Frustrating spins 3/2 on a ring of 7 with third-neighbour bonds

All 7 sites have spin s = 3/2. H = Σ J Sᵢ·Sⱼ over 14 bonds:
J = 2 on 1–7, 3–4
J = 1 on 1–4, 1–5, 2–5, 2–6, 3–6, 3–7
J = x on 1–2, 2–3, 4–5, 4–7, 5–6, 6–7
As x rises from 0, bound the first point x* at which the ground state's total spin changes.

Bounds are rounded outwards (lower ones down, upper ones up), and the intercepts and slopes of the states' lines are rounded up. Percentages come from the printed bounds.

Write H = A + xB. For x ≤ 0, Lieb–Mattis applies to the sublattices {1,2,3} and {4,5,6,7}, of spins 3×3/2 = 9/2 and 4×3/2 = 6, so S = 3/2. Let E be the lowest energy with S = 3/2, and F that of the other 10 sectors. Certified diagonalization (0.1 s) gives, at x = 0:
S | multiplets | energy ≥ | slope ⟨B⟩ ≤
1/2 | 210 | −25.162 | 6.737
3/2 | 364 | −27.808 | 11.960
5/2 | 426 | −25.895 | 11.665
7/2 | 400 | −23.168 | 11.419
9/2 | 315 | −19.605 | 11.244
The 6 sectors left out have energy ≥ −15.187.

Split B into solvable pieces, with S(…) summing spins:
  S(4,6)·S(5,7) ≥ −3×(3 + 1) = −12
  S₂·S(1,3) ≥ −(3/2)×(3 + 1) = −6
So B ≥ −12 − 6 = −18. By Weyl, F ≥ −25.895 − 18x while E's state at x = 0 gives E ≤ −27.807 + 11.96x, so x* ≥ 1.912/29.96 ≥ 0.0638.

E and F are concave, so they lie above their chords and below their states' lines ⟨A⟩ + x⟨B⟩. The spin holds while one of E's lines is under F's chords, and has changed once one of F's lines is under E's chords. A coarse scan first finds the spin changed at x = 0.5, so start there.
x = 0.5: E ≥ −22.9 with line −24.776 + 3.754x, and F ≥ −23.526 (S = 1/2) with line −19.793 − 7.463x.
  −27.807 + 11.96x minus F's chord is −1.912 at 0 and 1.699 at 0.5, so x* ≥ 0.5×1.912/3.611 ≥ 0.26.
  −19.793 − 7.463x minus E's chord is 8.015 at 0 and −0.6245 at 0.5, so x* ≤ 0.5×8.015/8.6395 ≤ 0.47.
x = 0.4: E ≥ −23.535 with line −26.795 + 8.154x, and F ≥ −23.31 (S = 1/2) with line −23.509 + 0.501x.
  [0, 0.4] is safe: at worst, at 0.4, −23.533 < −23.310.
  −26.795 + 8.154x minus F's chord is −0.2234 at 0.4 and 0.808 at 0.5, so x* ≥ 0.4 + 0.1×0.2234/1.0314 ≥ 0.421.
  −23.509 + 0.501x minus E's chord is 0.2264 at 0.4 and −0.3585 at 0.5, so x* ≤ 0.4 + 0.1×0.2264/0.5849 ≤ 0.439.
x = 0.45: E ≥ −23.1642 with line −26.1059 + 6.5376x, and F ≥ −23.34 (S = 1/2) with line −22.5311 − 1.7973x.
  −26.795 + 8.154x minus F's chord is −0.2234 at 0.4 and 0.2143 at 0.45, so x* ≥ 0.4 + 0.05×0.2234/0.4377 ≥ 0.4255.
  −22.5311 − 1.7973x minus E's chord is 0.28498 at 0.4 and −0.175685 at 0.45, so x* ≤ 0.4 + 0.05×0.28498/0.460665 ≤ 0.4310.
x = 0.428: E ≥ −23.3171 with line −26.4588 + 7.3406x, and F ≥ −23.3121 (S = 1/2) with line −22.9936 − 0.7439x.
  [0.4, 0.428] is safe: at worst, at 0.428, −23.317 < −23.313.
  −26.4588 + 7.3406x minus F's chord is −0.0049232 at 0.428 and 0.18447 at 0.45, so x* ≥ 0.428 + 0.022×0.0049232/0.1893932 ≥ 0.4285.
  −22.9936 − 0.7439x minus E's chord is 0.0051108 at 0.428 and −0.164155 at 0.45, so x* ≤ 0.428 + 0.022×0.0051108/0.1692658 ≤ 0.4287.

So 0.4285 ≤ x* ≤ 0.4287. The width is 0.047% of the lower end, and Weyl's bound reached 15% of that end. To first order in x, S = 1/2 would cross at (−25.162 + 27.808)/(11.96 − 6.737) ≈ 0.507. Classical spins start to cant near 0.368. Further diagonalization finds a ground state with S = 1/2 at x = 0.43, 0.5, 1, 1.5, 2, 3 and 5; S = 3/2 at x = 10.